First hole band in a continuum model of twisted bilayer WSe₂ at 1.5°, with a 40 meV bias

Take a moiré period of 12.7 nm and a mass of 0.43 mₑ, rounded so that a wave p = (h, j), in reciprocal vectors 60° apart, costs 29|p|² = 29(h² + hj + j²) meV. Summing over g = (1, 0), (−1, 1), (0, −1), and with illustrative couplings, one valley's holes see −16 Σ cos(g·r + 50°) + 20 in layer 1 and −16 Σ cos(g·r − 50°) − 20 in layer 2. Tunnelling out of layer 2 multiplies by −24 Σ exp(iq·r), over q = (−1/3, −1/3), (2/3, −1/3), (−1/3, 2/3). Bloch vector k has p = k + G + K in layer 1 and k + G − K in layer 2, with K = (1/3, 1/3). G is any reciprocal vector. With bands E₁(k) ≤ E₂(k) ≤ …, bound the first one's width W and the gap Δ = min E₂ − max E₁, and test whether the band is topological.

Bounds not marked as approximate are rounded outwards (lower ones down, upper ones up), scaled squared distances up and margins down. Percentages and bounds on W and Δ come from the printed numbers.

The potential is at least −50.9 and the tunnelling at most 72 in norm, so H ≥ 29|p|² − 122.9. Using that on the waves beyond a cutoff, in the Schur complement, gives a lower matrix to set against Ritz's. At Γ and ±K, combine each wave with its turns by 120°, which takes (1, 0) to (−1, 1), and by 240°, weighted by 1, ωᵐ and ω²ᵐ, with ω = exp(2πi/3). H conserves this rotation index m, and the waves with |p|² ≤ 1/3 give these small matrices:

k | m | layer: diagonal entry | size of coupling | lowest level ≤ | with more waves
Γ | 0 | 1: 29/3 + 20 − 16 cos 50° ≈ 19.3821; 2: 29/3 − 20 − 16 cos 50° ≈ −20.6179 | 48 | −52.617 | [−68.796, −68.795]
Γ | 1 | 1: 29/3 + 20 − 16 cos 170° ≈ 45.4236; 2: 29/3 − 20 − 16 cos 170° ≈ 5.4236 | 24 | −5.817 | [−36.740, −36.739]
Γ | 2 | 1: 29/3 + 20 − 16 cos 290° ≈ 24.194; 2: 29/3 − 20 − 16 cos 290° ≈ −15.806 | 24 | −27.046 | [−38.999, −38.998]
K | 0 | 1: 29/3 + 20 − 16 cos 50° ≈ 19.382; 2: −20 | 24√3 | −46.306 | [−69.189, −69.188]
K | 1 | 1: 29/3 + 20 − 16 cos 290° ≈ 24.1943 | – | 24.195 | [−34.607, −34.606]
K | 2 | 1: 29/3 + 20 − 16 cos 170° ≈ 45.424 | – | 45.424 | [−34.810, −34.809]
−K | 0 | 1: 20; 2: 29/3 − 20 − 16 cos 50° ≈ −20.618 | 24√3 | −46.574 | [−68.936, −68.935]
−K | 1 | 2: 29/3 − 20 − 16 cos 290° ≈ −15.8057 | – | −15.805 | [−37.971, −37.970]
−K | 2 | 2: 29/3 − 20 − 16 cos 170° ≈ 5.424 | – | 5.424 | [−35.920, −35.919]

In the whole zone |k| ≤ 1/√3, and one lower matrix serves for all levels below −33 if the omitted waves lie higher:

waves | omitted waves at least | upper − lower for E₁ and E₂ at the corners
24 | 29(√(13/3) − 1/√3)² − 122.9 ≈ −57 | no bound
42 | 29(√(19/3) − 1/√3)² − 122.9 ≈ −14 | up to about 9.2
72 | 29(√(31/3) − 1/√3)² − 122.9 ≈ 79 | up to about 0.055
108 | 29(√(49/3) − 1/√3)² − 122.9 ≈ 225 | up to about 0.00023

The rotations and a mirror with complex conjugation leave 1/6 of the zone, a triangle with corners Γ = (0, 0), K′ = (2/3, −1/3) and K = (1/3, 1/3) (K′ is equivalent to −K). Cut it into cells, and let μ ≤ E₁ be the lower matrix's least eigenvalue. For any point c, μ − 29|k − c|² is concave in k, so its least value at the corners bounds the whole cell. With rounded entries, four triangles give E₁ ≥ −70.930:

corners | μ there | c | 29 × squared distance to c | least difference
Γ, (1/3, −1/6), (1/6, 1/6) | −68.796, −68.903, −68.989 | (0.17, 0.01) | 0.891, 0.842, 0.697 | −69.745
(1/6, 1/6), (1/3, −1/6), K | −68.989, −68.903, −69.189 | (0.33, 0.09) | 0.581, 1.886, 1.741 | −70.930
(1/3, −1/6), (1/2, 0), K | −68.903, −69.034, −69.189 | (0.33, 0.09) | 1.886, 0.630, 1.741 | −70.930
(1/3, −1/6), K′, (1/2, 0) | −68.903, −68.936, −69.034 | (0.5, −0.16) | 0.840, 0.840, 0.743 | −69.777

From above, freeze each cell's lowest state at its centre. Its energy is convex in k, so the corners prove E₁ ≤ −66.935:

corners | frozen state's energy there
Γ, (1/3, −1/6), (1/6, 1/6) | −67.940, −68.078, −68.131
(1/6, 1/6), (1/3, −1/6), K | −68.731, −66.935, −67.407
(1/3, −1/6), (1/2, 0), K | −66.965, −68.783, −67.378
(1/3, −1/6), K′, (1/2, 0) | −68.114, −68.118, −68.194

E₂ is bounded from below like E₁, after adding to the lower matrix a large multiple of the projector on the centre's lowest state, which has rank one. Conversely, E₁ ≤ −69.18826 at K, E₁ ≥ −68.79508 at Γ and E₂ ≤ −38.99839 at Γ, so Δ ≤ 29.79669 and W ≥ 0.39318. The slack is the distance to that, as a share of it. Now bisect the worst cell repeatedly, each half keeping its parent's bound if that is better. Here the corner values and distances aren't rounded.

triangles, at most | min E₁ ≥ | max E₁ ≤ | min E₂ ≥ | W ≤ | slack | time
4 | −70.861 | −66.935 | −40.722 | 3.926 | 899% | 0.3 s
16 | −69.551 | −68.369 | −39.086 | 1.182 | 201% | 1.2 s
64 | −69.192 | −68.773 | −38.999 | 0.419 | 6.6% | 5.1 s
256 | −69.18829 | −68.79506 | −38.99840 | 0.39323 | 0.013% | 13 s

So 0.39318 ≤ W ≤ 0.39323 and 29.79666 ≤ Δ ≤ 29.79669 meV. The band is isolated, with Δ/W ≥ 75, and has m = 0, 0 and 0 at Γ, K and −K. Up to sign, their sum is the Chern number modulo 3, so that is a multiple of 3, perhaps zero.

As the tunnelling varies from its 24 meV, these are the lowest state's m and the least margin by which it lies below the next:

tunnelling | Γ | K | −K
2 | 0, by 7.1 | 0, by 21 | 0, by 7.1
5 | 0, by 9.3 | 0, by 22 | 0, by 9.5
12 | 0, by 17 | 0, by 29 | 0, by 18
30 | 0, by 33 | 0, by 36 | 0, by 34